Which solvable potential comes closest to a Coulomb potential with an exponential core?

In the continuum in three dimensions, H = −½∇² + V(r) in atomic units, with V(r) = −1/r + 0.5e^(−2r). With n radial nodes, bound the levels (n = 0, ℓ = 3), (n = 1, ℓ = 2), (n = 3, ℓ = 0) and (n = 0, ℓ = 6) by pointwise comparison with solvable potentials. Errors, in brackets, are relative to the binding energy.

Bounds are rounded outwards (lower ones down, upper ones up). Errors and the gap come from the printed numbers; errors marked "under" are worst cases, rounded up.

Let U be V plus the centrifugal term. If U − W ≥ c everywhere, min–max puts each level above c plus W's level, and U − W ≤ c puts it below. Each c is proved in interval arithmetic, for rounded parameters. Only some of the forms tried are listed. On each side the last is the best, leaving aside any that barely improves on a simpler one. Errors are measured from the middle of the node count's interval.

For n = 0, ℓ = 3, U = −1/r + 0.5e^(−2r) + 6/r², and a validated node count gives −0.031249745 < E < −0.031249744.
- The Coulomb form, W = ½[s(s − 1)/r² − b/r], has the level ½[−b²/(2n + 2s)²]. With s = 4 and b = 2: W = 6/r² − 1/r and U − W ≥ 0, tightest at r = ∞. Adding ½[−(2/8)²] ≈ −0.031250000 gives E ≥ −0.03125000 (0.00082%).
- From below, the search found no gain from moving s away from 4 in the Coulomb form.
- Coulomb, with s = 4 and b = 1.81: W = 6/r² − 0.905/r and U − W ≤ 0, tightest at r = ∞. Adding ½[−(1.81/8)²] ≈ −0.02559 gives E ≤ −0.0255 (18%).
- Kratzer, with s = 4.03 and b = 2.03: W = 6.10545/r² − 1.015/r and U − W ≤ 0.0005335, tightest at r ≈ 14. Adding ½[−(2.03/8.06)²] ≈ −0.0317170 gives E ≤ −0.031183 (0.21%).
The gap is 0.21%. This is how far the two best curves lie from U:
r | 7.9 | 12 | 17 | 24 | 32
probability inside r | 2% | 15% | 48% | 85% | 98%
Coulomb, below | 7×10⁻⁸ | 2×10⁻¹¹ | under 10⁻¹² | under 10⁻¹² | under 10⁻¹²
Kratzer, above | 0.000324 | 0.000016 | 0.000016 | 0.000092 | 0.000168

For n = 1, ℓ = 2, U = −1/r + 0.5e^(−2r) + 3/r², and a validated node count gives −0.0312331 < E < −0.0312330.
- Coulomb, with s = 3 and b = 2: W = 3/r² − 1/r and U − W ≥ 0, tightest at r = ∞. Adding ½[−(2/8)²] ≈ −0.0312500 gives E ≥ −0.031250 (0.054%).
- Coulomb, with s = 3 and b = 1.81: W = 3/r² − 0.905/r and U − W ≤ 0, tightest at r = ∞. Adding ½[−(1.81/8)²] ≈ −0.02559 gives E ≤ −0.0255 (18%).
- Kratzer, with s = 3.03 and b = 2.01: W = 3.07545/r² − 1.005/r and U − W ≤ 0.000083, tightest at r ≈ 30. Adding ½[−(2.01/8.06)²] ≈ −0.031095 gives E ≤ −0.03101 (0.71%).

For n = 3, ℓ = 0, U = −1/r + 0.5e^(−2r), and a validated node count gives −0.030500 < E < −0.030499.
- Coulomb, with s = 1 and b = 2: W = −1/r and U − W ≥ 0, tightest at r = ∞. Adding ½[−(2/8)²] ≈ −0.031250 gives E ≥ −0.03125 (2.5%).
- Coulomb, with s = 1 and b = 1.81: W = −0.905/r and U − W ≤ 0, tightest at r = ∞. Adding ½[−(1.81/8)²] ≈ −0.02559 gives E ≤ −0.0255 (16%).
- Kratzer, with s = 1.13 and b = 2.01: W = 0.07345/r² − 1.005/r and U − W ≤ 0.000086, tightest at r ≈ 29. Adding ½[−(2.01/8.26)²] ≈ −0.029608 gives E ≤ −0.02952 (3.2%).

For n = 0, ℓ = 6, U = −1/r + 0.5e^(−2r) + 21/r², and a validated node count gives −0.0102040817 < E < −0.0102040816.
- Coulomb, with s = 7 and b = 2: W = 21/r² − 1/r and U − W ≥ 0, tightest at r = ∞. Adding ½[−(2/14)²] ≈ −0.010204081633 gives E ≥ −0.01020408164 (under 6×10⁻⁷%).
- The oscillator form, W = ½[s(s − 1)/r² + b²r²], has the level ½[b(4n + 2s + 1)]. With s = 7 and b = 0.00242: W = 21/r² + 0.0000029282r² and U − W ≤ −0.02703, tightest at r ≈ 56. Adding ½[0.00242·15] ≈ 0.01815 gives E ≤ −0.0088 (14%).
- Kratzer, with s = 7.02 and b = 2.01: W = 21.1302/r² − 1.005/r and U − W ≤ 0.00004801, tightest at r ≈ 52. Adding ½[−(2.01/14.04)²] ≈ −0.01024774 gives E ≤ −0.0101997 (0.043%).

By these comparisons, the step from (n = 0, ℓ = 3) up to (n = 1, ℓ = 2) is between −0.00007 and 0.00024, which leaves their order open.